Bounding H² instead of H: a multi-spin Ising model in a transverse field on a star with three arms

Each site has a spin ½ with Pauli matrices X, Y, Z, and a string is a product of these. Enclose the lowest eigenvalue E₀ of
  (a) H = Z₁Z₃Z₄ + 3Z₁Z₂Z₃ + 3Z₁Z₂Z₄ − 3X₁ − 2X₂ − 2X₃ − 2X₄
  (b) H = 2Z₁Z₃Z₄ + 2Z₁Z₂Z₃ + 2Z₁Z₂Z₄ − X₁ − 5X₂ − X₃ − 5X₄

Bounds are rounded outwards (lower ones down, upper ones up). Percentages come from the rounded numbers as printed.

(a) A sum Σ aP of mutually anticommuting strings squares to Σ a², so it is at least −√(Σ a²). Splitting the terms into such groups,
  −3X₁ + 3Z₁Z₂Z₃ ≥ −√(9 + 9) = −3√2
  −2X₃ + Z₁Z₃Z₄ ≥ −√(4 + 1) = −√5
  −2X₄ + 3Z₁Z₂Z₄ ≥ −√(4 + 9) = −√13
  −2X₂ ≥ −2
and E₀ ≥ −2 − 3√2 − √5 − √13 ≥ −12.0843.

In H², only commuting pairs leave cross terms:
  2(Z₁Z₃Z₄)(3Z₁Z₂Z₃) = 6Z₂Z₄
  2(Z₁Z₃Z₄)(3Z₁Z₂Z₄) = 6Z₂Z₃
  2(Z₁Z₃Z₄)(−2X₂) = −4Z₁X₂Z₃Z₄
  2(3Z₁Z₂Z₃)(3Z₁Z₂Z₄) = 18Z₃Z₄
  2(3Z₁Z₂Z₃)(−2X₄) = −12Z₁Z₂Z₃X₄
  2(3Z₁Z₂Z₄)(−2X₃) = −12Z₁Z₂X₃Z₄
  2(−3X₁)(−2X₂) = 12X₁X₂
  2(−3X₁)(−2X₃) = 12X₁X₃
  2(−3X₁)(−2X₄) = 12X₁X₄
  2(−2X₂)(−2X₃) = 8X₂X₃
  2(−2X₂)(−2X₄) = 8X₂X₄
  2(−2X₃)(−2X₄) = 8X₃X₄
So H² = 40 + 6Z₂Z₄ + 6Z₂Z₃ − 4Z₁X₂Z₃Z₄ + 18Z₃Z₄ − 12Z₁Z₂Z₃X₄ − 12Z₁Z₂X₃Z₄ + 12X₁X₂ + 12X₁X₃ + 12X₁X₄ + 8X₂X₃ + 8X₂X₄ + 8X₃X₄.

Grouping again,
  12X₁X₂ + 6Z₂Z₃ − 4Z₁X₂Z₃Z₄ ≤ √(144 + 36 + 16) = 14
  12X₁X₃ − 12Z₁Z₂X₃Z₄ + 18Z₃Z₄ ≤ √(144 + 144 + 324) = 6√17
  12X₁X₄ − 12Z₁Z₂Z₃X₄ + 6Z₂Z₄ ≤ √(144 + 144 + 36) = 18
  8X₂X₃ + 8X₂X₄ + 8X₃X₄ ≤ 24 (term by term)
Thus H² ≤ 96 + 6√17 and E₀ ≥ −10.9882.

For an upper bound, start from the state with X₁ = X₂ = X₃ = X₄ = 1. With c = cos θ and s = sin θ, U = exp(iθG/2) has U†PU = cP + i·sPG if P anticommutes with G. Apply U in turn for
  G = Z₁Z₂Y₄, c₁ = 12/13, s₁ = −5/13
  G = Z₁Z₂Y₃, c₂ = 12/13, s₂ = −5/13
Only products of the fixed strings have nonzero means in the starting state, so ⟨Z₁Z₃Z₄⟩ = 0, ⟨Z₁Z₂Z₃⟩ = s₂ = −5/13, ⟨Z₁Z₂Z₄⟩ = s₁ = −5/13, ⟨X₁⟩ = ⟨X₂⟩ = c₁c₂ = 144/169, ⟨X₃⟩ = c₂ = 12/13, ⟨X₄⟩ = c₁ = 12/13. This gives ⟨H⟩ = 3·(−5/13) + 3·(−5/13) − 3·(144/169) − 2·(144/169) − 2·(12/13) − 2·(12/13) = −1734/169 ≤ −10.2603.

Hence −10.9882 ≤ E₀ ≤ −10.2603, a gap of 7.1% of the trial energy's depth below the spectrum's mean (at 0). Numerically (uncertified) E₀ ≈ −10.4714, so the lower bound has 71% of the slack.

(b) Grouping the terms,
  −5X₂ + 2Z₁Z₂Z₃ ≥ −√(25 + 4) = −√29
  −X₃ + 2Z₁Z₃Z₄ ≥ −√(1 + 4) = −√5
  −5X₄ + 2Z₁Z₂Z₄ ≥ −√(25 + 4) = −√29
  −X₁ ≥ −1
and E₀ ≥ −1 − √5 − 2√29 ≥ −14.0064.

The cross terms are
  2(2Z₁Z₃Z₄)(2Z₁Z₂Z₃) = 8Z₂Z₄
  2(2Z₁Z₃Z₄)(2Z₁Z₂Z₄) = 8Z₂Z₃
  2(2Z₁Z₃Z₄)(−5X₂) = −20Z₁X₂Z₃Z₄
  2(2Z₁Z₂Z₃)(2Z₁Z₂Z₄) = 8Z₃Z₄
  2(2Z₁Z₂Z₃)(−5X₄) = −20Z₁Z₂Z₃X₄
  2(2Z₁Z₂Z₄)(−X₃) = −4Z₁Z₂X₃Z₄
  2(−X₁)(−5X₂) = 10X₁X₂
  2(−X₁)(−X₃) = 2X₁X₃
  2(−X₁)(−5X₄) = 10X₁X₄
  2(−5X₂)(−X₃) = 10X₂X₃
  2(−5X₂)(−5X₄) = 50X₂X₄
  2(−X₃)(−5X₄) = 10X₃X₄
So H² = 64 + 8Z₂Z₄ + 8Z₂Z₃ − 20Z₁X₂Z₃Z₄ + 8Z₃Z₄ − 20Z₁Z₂Z₃X₄ − 4Z₁Z₂X₃Z₄ + 10X₁X₂ + 2X₁X₃ + 10X₁X₄ + 10X₂X₃ + 50X₂X₄ + 10X₃X₄.

Grouping again,
  10X₂X₃ + 8Z₂Z₄ − 20Z₁X₂Z₃Z₄ ≤ √(100 + 64 + 400) = 2√141
  8Z₂Z₃ + 10X₃X₄ − 4Z₁Z₂X₃Z₄ ≤ √(64 + 100 + 16) = 6√5
  50X₂X₄ − 20Z₁Z₂Z₃X₄ + 8Z₃Z₄ ≤ √(2500 + 400 + 64) = 2√741
  10X₁X₂ + 2X₁X₃ + 10X₁X₄ ≤ 22 (term by term)
Thus H² ≤ 86 + 6√5 + 2√141 + 2√741 and E₀ ≥ −13.327.

For an upper bound, start from the state with X₁ = X₂ = X₃ = X₄ = 1. Apply U in turn for
  G = Z₁Z₃Y₄, c₁ = 24/25, s₁ = −7/25
  G = Z₁Y₂Z₃, c₂ = 24/25, s₂ = −7/25
  G = Z₁Z₂Y₄, c₃ = 40/41, s₃ = −9/41
Then ⟨Z₁Z₃Z₄⟩ = s₁c₃ = −56/205, ⟨Z₁Z₂Z₃⟩ = s₂ = −7/25, ⟨Z₁Z₂Z₄⟩ = c₁s₃ = −216/1025, ⟨X₁⟩ = c₁c₂c₃ = 4608/5125, ⟨X₂⟩ = c₂c₃ = 192/205, ⟨X₃⟩ = c₁c₂ = 576/625, ⟨X₄⟩ = c₁c₃ = 192/205. This gives ⟨H⟩ = 2·(−56/205) + 2·(−7/25) + 2·(−216/1025) − 4608/5125 − 5·(192/205) − 576/625 − 5·(192/205) ≤ −12.7143.

Hence −13.327 ≤ E₀ ≤ −12.7143, a gap of 4.8% of the trial energy's depth below the spectrum's mean (at 0). Numerically E₀ ≈ −12.7867, so the lower bound has 88% of the slack.